Second-order bounds on the dipole moment μ_z of 1,4-naphthoquinone

1,4-Naphthoquinone, C₁₀H₆O₂, has the SMILES O=C1C=CC(=O)c2ccccc12, whose order numbers its heavy atoms. It is held planar, with these (y, z) in Å and their images under y → −y: O1 (2.69, 1.27), C2 (1.46, 1.24), C3 (0.67, 2.49), C7 (−0.70, −0.05), C8 (−1.40, −1.26), C9 (−0.70, −2.47). Hydrogens lie on the outer bisectors, with C–H = 1.09 Å. Ĥ is the Coulomb Hamiltonian of 8 of its 12 valence π electrons (74 electrons in all are frozen) in 8 orbitals: π₃² π₄² π₅² π₆² of Hartree–Fock (RHF) in 6-31G, and the lowest 4 of the 6 virtual π combinations closest to the STO-3G space. Its rounded integrals define a finite-basis problem, not the continuum one. Energies are in Eh, with totals counted from E(RHF) = −531.686 Eh. The Fock levels are π₃ −0.511 (16% each on C10 and C9), π₄ −0.405 (36% each on C3 and C4), π₅ −0.367 (24% each on C10 and C9), π₆ −0.360 (31% each on C11 and C8), π₇ 0.065 (15% each on O1 and O6), π₈ 0.175 (25% each on C11 and C8), π₉ 0.204 and π₁₀ 0.277 (22% each on C2 and C5). Percentages are uncertified weights of orbitals on atoms and, below, of vectors in excitations i → a of the RHF determinant (only the largest are listed).

ψ is the lowest of 900 ¹A₁ states (in C₂v), and A is the dipole moment μ_z, Σqz over all charges q, about the centre of nuclear charge (in D). Operators are projected on these states. Enclose ⟨A⟩ in ψ with a width quadratic in the error of the trial states φ: the normalized Møller–Plesset wavefunctions through a given order. A sharp floor under the second level may be used. Bounds are rounded outwards. Widths are taken from the printed bounds; other table entries, intermediate steps and diagnostics use unrounded values.

As exceptions, shares of the width and ratios quoted in the text come from the printed numbers. The bound s on the sine of φ's angle to ψ is rounded up.

The one-electron matrix of A has the rounded eigenvalues −10.1, −7.6, −5, −0.5, 1.7, 6.4, 9.3, 12.6, and the frozen electrons add −16.2. Filling the unrounded ones from either end with 4 pairs gives A₋ = −63 ≤ A ≤ A₊ = 44. The second ¹A₁ level (74% π₆ → π₇), rounded down, is β = 0.188. A verified Cholesky factorization of Ĥ − β plus a rank-one term proves that only ψ lies below it (this step needs the whole matrix, and is not timed below). Let E and a be the means in φ, r = (Ĥ − E)φ, σ = ‖r‖ and f = (A − a)φ. By Temple and Eckart, the sine of φ's angle to ψ is at most s = σ/√(σ² + (β − E)²).

For x ⊥ φ, subtracting [Ĥ, |x⟩⟨φ| − |φ⟩⟨x|] from A leaves ⟨A⟩ unchanged since ψ is an eigenstate (the hypervirial theorem). In φ, the mean becomes a′ = a − 2⟨r, x⟩ and the spread ρ = ‖f − Kx‖, where K is Ĥ − E projected off φ. Splitting ψ along and across φ then puts ⟨A⟩ between a′ ∓ 2sρ + s²(A∓ − a′ ∓ 2σ‖x‖), and solving Kx ≈ f removes the term linear in s.

Order 4 has E = −0.0513 and σ = 0.008841, so s = 0.008841/√(0.008841² + 0.2393²) ≈ 0.0370. It has a = −1.497, ‖f‖ = 6.970 and ⟨r, f⟩ = −0.00570. On f, K has mean 0.39400 and root mean square 0.41015, so the best multiple is x = (0.39400/0.41015²) f = 2.34 f, with ρ = 6.970×√(1 − (0.39400/0.41015)²) ≈ 1.94. With x minimizing ρ among m vectors f, Kf, …:
m | ms | ρ | ‖x‖ | a′ | 2sρ | lower | upper
0 | – | 6.97 | 0 | −1.497 | 0.515 | −2.1 | −0.9
1 | 4 | 1.94 | 16.3 | −1.471 | 0.143 | −1.70 | −1.26
2 | 17 | 0.849 | 18.2 | −1.463 | 0.0627 | −1.62 | −1.33
4 | 30 | 0.339 | 19.0 | −1.459 | 0.0250 | −1.57 | −1.37
8 | 46 | 0.0430 | 19.3 | −1.458 | 0.00317 | −1.55 | −1.39
16 | 67 | 0.000297 | 19.3 | −1.458 | 2.19×10⁻⁵ | −1.55 | −1.39

At m = 8 the bounds are −1.458 − 0.00317 − 0.00136×(61.5 + 0.34) and −1.458 + 0.00317 + 0.00136×(45.5 + 0.34). The two terms in ρ are then 4.0% of the width, against 86% at m = 0. The last x is 37% π₆ → π₇, 33% π₅ → π₈ and 14% π₆ → π₉, and its largest contributions to a′ − a are 0.0068 (π₆ → π₇), 0.0041 (π₅ → π₈) and 0.0040 (π₄² → π₇²).

Diagonalization gives −1.45811, from which these errors are counted. Each row uses the first m within 15% of its best width, and the last column divides its width by 0.0530, the distance from RHF's −1.5111 to the uncertified true −1.4581 (A₋ or A₊ marks a bound no better than that):
φ | dimension | σ | s | error of a | of the last a′ | width at m = 0 | m used | lower | upper | relative width
RHF | 1 | 0.198 | 0.726 | −0.053 | 0.0024 | 80 | 1 | −43 | 32 | 1400
order 1 | 81 | 0.0722 | 0.298 | −0.074 | −0.013 | 19 | 2 | −8 | 4 | 230
order 2 | 611 | 0.0343 | 0.143 | −0.086 | −0.0026 | 6.3 | 4 | −2.9 | −0.3 | 49
order 3 | 891 | 0.0172 | 0.0718 | −0.063 | −0.00050 | 2.7 | 8 | −1.79 | −1.21 | 11
order 4 | 900 | 0.00884 | 0.0370 | −0.039 | −9.9×10⁻⁵ | 1.2 | 8 | −1.55 | −1.39 | 3.0
order 6 | 900 | 0.00241 | 0.0101 | −0.011 | −6.4×10⁻⁶ | 0.30 | 8 | −1.466 | −1.452 | 0.26
order 8 | 900 | 0.000651 | 0.00272 | −0.0026 | −6.4×10⁻⁷ | 0.077 | 16 | −1.45858 | −1.45777 | 0.015

From order 1 to order 8, s falls 110-fold, the plain width 250-fold and the corrected one 15000-fold. The RHF value, −1.511088, is first excluded by order 6, and order 8 proves that correlation in this space raises ⟨A⟩ by 0.05250 to 0.05332 D. ⟨A⟩ is negative, as order 2 is the first to prove. Of the uncertified shift, 0.053, changes of occupation (chiefly π₄ −0.044, π₅ −0.044, π₆ −0.049, π₇ +0.051 and π₉ +0.041) supply −0.222. The other 0.275 is off-diagonal, A_pq times the density matrix, with its largest terms from π₈–π₁₀ (2×5.49×0.0170 ≈ 0.19), π₅–π₈ (2×3.73×(−0.00585) ≈ −0.044) and π₇–π₉ (2×5.57×0.00333 ≈ 0.037).